A spin-8 Bose gas with collision energies 0, 8, 8, 9, 0, 2, 7, 5, 2: bounds for all particle numbers

N bosons of spin f = 8 share one spatial mode, so each has 17 states. With n_F the number of pairs of total spin F = 0, 2, 4, 6, 8, 10, 12, 14, 16,
H = 8 n₂ + 8 n₄ + 9 n₆ + 2 n₁₀ + 7 n₁₂ + 5 n₁₄ + 2 n₁₆.
Bound the ground-state energy E_N for every N, and the energy per pair e = lim 2E_N/N².

Bounds are rounded outwards (lower ones down, upper ones up), and the certificate's constant and x_F terms down. Gaps and percentages come from the printed numbers, and pair fractions are rounded to sum to 1.

The energy per pair is linear in the fractions x_F of pairs with each F, and any condensate bounds it from above. In one Zeeman state the x_F are squared Clebsch–Gordan coefficients, and the energies are about 2 for |8⟩, 3.452 for |7⟩, 4.496 for |6⟩, 3.497 for |5⟩, 2.772 for |4⟩, 4.159 for |3⟩, 4.442 for |2⟩, 4.587 for |1⟩ and 4.161 for |0⟩. The lowest has x = (0, 0, 0, 0, 0, 0, 0, 0, 1). Among all superpositions of two Zeeman states, the following have the two lowest interior minima. The state √p |5⟩ + √(1 − p) |3⟩ has at most 3.4967 p² + 4.1592 (1 − p)² + 2.7101 p(1 − p), which is at most 2.570 at p = 0.567. The state √p |6⟩ + √(1 − p) |4⟩ has at most 4.4960 p² + 2.7721 (1 − p)² + 4.6702 p(1 − p), which is at most 2.699 at p = 0.168. A search over all 17 amplitudes finds nothing below the best of these, so e ≤ 2.000, with x ≈ (0, 0, 0, 0, 0, 0, 0, 0, 1.000).

For k = 1, …, 16, the rank-k multipole's square, N + 2 Σ R_k(F) n_F with the 6j symbol R_k(F) = 17{8 8 F; 8 8 k}, isn't negative. So G_k = Σ R_k(F) x_F ≥ −1/(N − 1), which tends to 0. Minimizing over the x_F under such conditions bounds e from below. Start from e ≥ 0 at x₀ = 1, and each time impose the violated one that gains most. Only the closest runners-up are named, and bounds come from the unrounded minima.
1. G₁₁ = (−78660 x₀ + 38985 x₂ − 29325 x₄ + 25845 x₆ − 25074 x₈ + 19861 x₁₀ + 17561 x₁₂ + 1721 x₁₄ + 16 x₁₆)/78660 is −1 there. Imposing G₁₁ ≥ 0 gives e ≥ 1.116, at x₈ ≈ 0.442 and x₁₀ ≈ 0.558. In its place, G₅ (which was −1.0) would give 0.899, G₁ (which was −1.0) would give 0.720 and G₇ (which was −1.0) would give 0.658.
2. G₅ = (−65208 x₀ − 28457 x₂ + 18326 x₄ + 24409 x₆ − 8844 x₈ − 21593 x₁₀ + 14586 x₁₂ + 5577 x₁₄ + 10816 x₁₆)/65208 is −0.245 there. Imposing G₅ ≥ 0 gives e ≥ 1.642, at x₈ ≈ 0.179, x₁₀ ≈ 0.225 and x₁₆ ≈ 0.596. In its place, G₂ (which was −0.29) would give 1.376, G₁ (which was −0.35) would give 1.366 and G₉ (which was −0.041) would give 1.363.
3. G₁₀ ≈ x₀ − 0.4232 x₂ + 0.212 x₄ − 0.0932 x₆ + 0.0551 x₈ − 0.1218 x₁₀ + 0.343 x₁₂ + 0.0667 x₁₄ + 0.0009 x₁₆ is −0.0170 there. Imposing G₁₀ ≥ 0 gives e ≥ 1.737, at x₀ ≈ 0.020, x₈ ≈ 0.112, x₁₀ ≈ 0.219 and x₁₆ ≈ 0.649. In its place, G₉ (which was −0.014) would give 1.728.
4. G₉ = (−17480 x₀ + 5175 x₂ + 690 x₄ − 3915 x₆ + 5084 x₈ − 5309 x₁₀ + 5110 x₁₂ + 2761 x₁₄ + 64 x₁₆)/17480 is −0.052 there. Imposing G₉ ≥ 0 gives e ≥ 1.801, at x₀ ≈ 0.003, x₈ ≈ 0.190, x₁₀ ≈ 0.217, x₁₂ ≈ 0.037 and x₁₆ ≈ 0.553. In its place, G₁₅ (which was −0.0067) would give 1.754.
5. G₈ = (56810 x₀ − 7475 x₂ − 15755 x₄ + 20065 x₆ − 12219 x₈ + 3133 x₁₀ − 455 x₁₂ + 16393 x₁₄ + 676 x₁₆)/56810 is −0.020 there. Imposing G₈ ≥ 0 gives e ≥ 1.910, at x₀ ≈ 0.001, x₈ ≈ 0.075, x₁₀ ≈ 0.089, x₁₂ ≈ 0.013 and x₁₆ ≈ 0.822.
All 16 now hold. As Σ x_F = 1,
8 x₂ + 8 x₄ + 9 x₆ + 2 x₁₀ + 7 x₁₂ + 5 x₁₄ + 2 x₁₆ ≥ 1.91 + 7.88 G₁₁ + 5.574 G₁₀ + 5.001 G₉ + 5.397 G₈ + 3.7733 x₂ + 9.1454 x₄ + 4.234 x₆ + 0.1985 x₁₄,
so for every N, 1.91 N(N − 1) − 23.852 N ≤ 2E_N ≤ 2 N(N − 1). This certificate is rounded.

Unrounded, the best condensate has, for k ≤ 8, G₁ ≈ 0.89, G₂ ≈ 0.70, G₃ ≈ 0.49, G₄ ≈ 0.30, G₅ ≈ 0.17, G₆ ≈ 0.079, G₇ ≈ 0.033, G₈ ≈ 0.012. Its excess of 0.09 over 1.91 comes from the certificate's terms (multiplier times value in the unrounded state), led by 5.397·0.0119 for G₈ (71%), 5.001·0.00366 for G₉ (20%) and 5.574·0.000949 for G₁₀ (6%).

Any q of the bosons have at least the q-particle ground energy, so that energy per pair also bounds e. It can be taken for the plain H, or after subtracting the best multiples of the G_k.
q | levels | e ≥, plain | e ≥, with G_k | gap | time
2 | 9 | 0.000 | 1.910 | 3.9% | 3 ms
3 | 41 | 0.000 | 1.912 | 3.8% | 0.3 s
4 | 177 | 1.406 | 1.917 | 3.6% | 1 s
Gaps are shares of 73/17 − 2.000, the gain over the mean pair energy. So 1.917 ≤ e ≤ 2.000, with the lower bound from the row q = 4, whose own certificate isn't printed.

At finite N, the bounds on E_N are:
N | ≥ (same certificate) | ≥ (linear program at this N) | ≤ (diagonalization) | ≤ (condensate)
4 | −36.3 | 1.4 | 8.5 | 12.0
5 | −40.6 | 3.9 | 17.0 | 20.0
6 | −43.0 | 8.8 | 25.6 | 30.0
8 | −42.0 | 22.7 | 55.2 | 56.0